The ground-state spin of spins 1 on a trivalent cage of 4 triangles and 6 hexagons

All 16 sites have spin s = 1. H = Σ J Sᵢ·Sⱼ over 24 bonds:
J = 3 on 2–3, 2–4, 3–4, 6–7, 6–8, 7–8, 10–11, 10–12, 11–12, 14–15, 14–16, 15–16
J = 1 on 1–2, 1–7, 1–16, 3–13, 4–5, 5–6, 5–11, 8–9, 9–10, 9–15, 12–13, 13–14
Without diagonalizing, which total spin from 0 to 16 has the least energy E(S)? M is the total Sᶻ.

Bounds are rounded outwards (lower ones down, upper ones up). Differences and the percentage come from the printed bounds.

Lieb–Mattis fails on the loop 2–3–4–2, with its 3 antiferromagnetic bonds. A best collinear state turns 2, 4, 6, 7, 9, 11, 13, 16 down and frustrates 2–4, 6–7, 10–12, 14–15, for an energy −48 + 2×12 = −24 and |M| = 0. A matrix-product state certifies E(0) ≤ −42.857. Any sector with a lower bound above that is out.

Split H − 4.5M into solvable pieces and their symmetry images, whose minima add up to a lower bound. S(A) sums the spins on the sites A, and a ⊗ b → c gives the sizes of two spins and of their sum. M′ is a piece's own M:
  S₁·S₂ − 1.5M′ is least at 1 ⊗ 1 → 1: −1 − 1.5×1 = −2.5 [12 images]
  1.5 S(2,3,4)² − 3M′ is least at spin 0: 1.5×0 − 3×0 = 0; likewise S(6,7,8)², S(10,11,12)² and S(14,15,16)²
The pieces' fields total 3×1.5 = 4.5 on 1, 5, 9, 13; 3 + 1.5 = 4.5 on 2, 3, 4, 6, 7, 8, 10, 11, 12, 14, 15, 16. Subtract the squares' s(s+1) terms, 36. The sum is −12×2.5 − 36 = −66, so at M = S, E(S) ≥ −66 + 4.5S. That reaches −42.857 at S ≈ 5.14, and excludes S ≥ 6.

A moment bound minimizes ⟨H⟩ requiring only ⟨O†O⟩ ≥ 0 for spin polynomials O of a given degree (at degree 3, scalars and vectors on connected sites), and that S² acts as S(S+1) in the moments used. Optimality adds two facts about a sector's lowest state: ⟨[H, Sᵢ·Sⱼ×Sₖ]⟩ = 0, and ⟨[O, [H, O]]⟩ ≥ 0 for O = Σ c Sᵢ·Sⱼ. Certified bounds on E(S) (costs are for S = 0), with a dash where one wasn't run:
S | multiplets | degree 1 (9 moments, <0.1 s) ≥ | degree 2 (357, 0.4 s) ≥ | + optimality (357, 0.5 s) ≥ | + degree 3 (981, 2 s) ≥ | trial ≤
0 | 227,475 | −58.762 | −45.401 | −45.085 | −43.703 | −42.857
1 | 625,992 | −58.253 | −44.992 | −44.652 | −43.423 | −42.551
2 | 877,320 | −57.231 | −44.099 | −43.729 | −42.640 | –
3 | 945,504 | −55.684 | −42.623 | – | – | –
4 | 854,880 | −53.598 | −40.386 | – | – | –
5 | 669,240 | −50.957 | −37.278 | – | – | –
The spins not listed are already excluded.

Degree 1 removes none; degree 2 removes S = 3, 4 and 5; optimality removes none; degree 3 removes S = 2. E(0) is enclosed to 0.846 (2.0% of 42.857). The bounds don't decide between S = 0 and 1. The trial energy for S = 1 is 0.306 above that for 0, and E(1) is enclosed to 0.872.

Uncertified, symmetrized ⟨Sᵢ·Sⱼ⟩ at S = 0 in the last relaxation (trial state in brackets), for one bond of each symmetry class: −1.07 (−0.98) on 1–2, −0.86 (−0.86) on 2–3.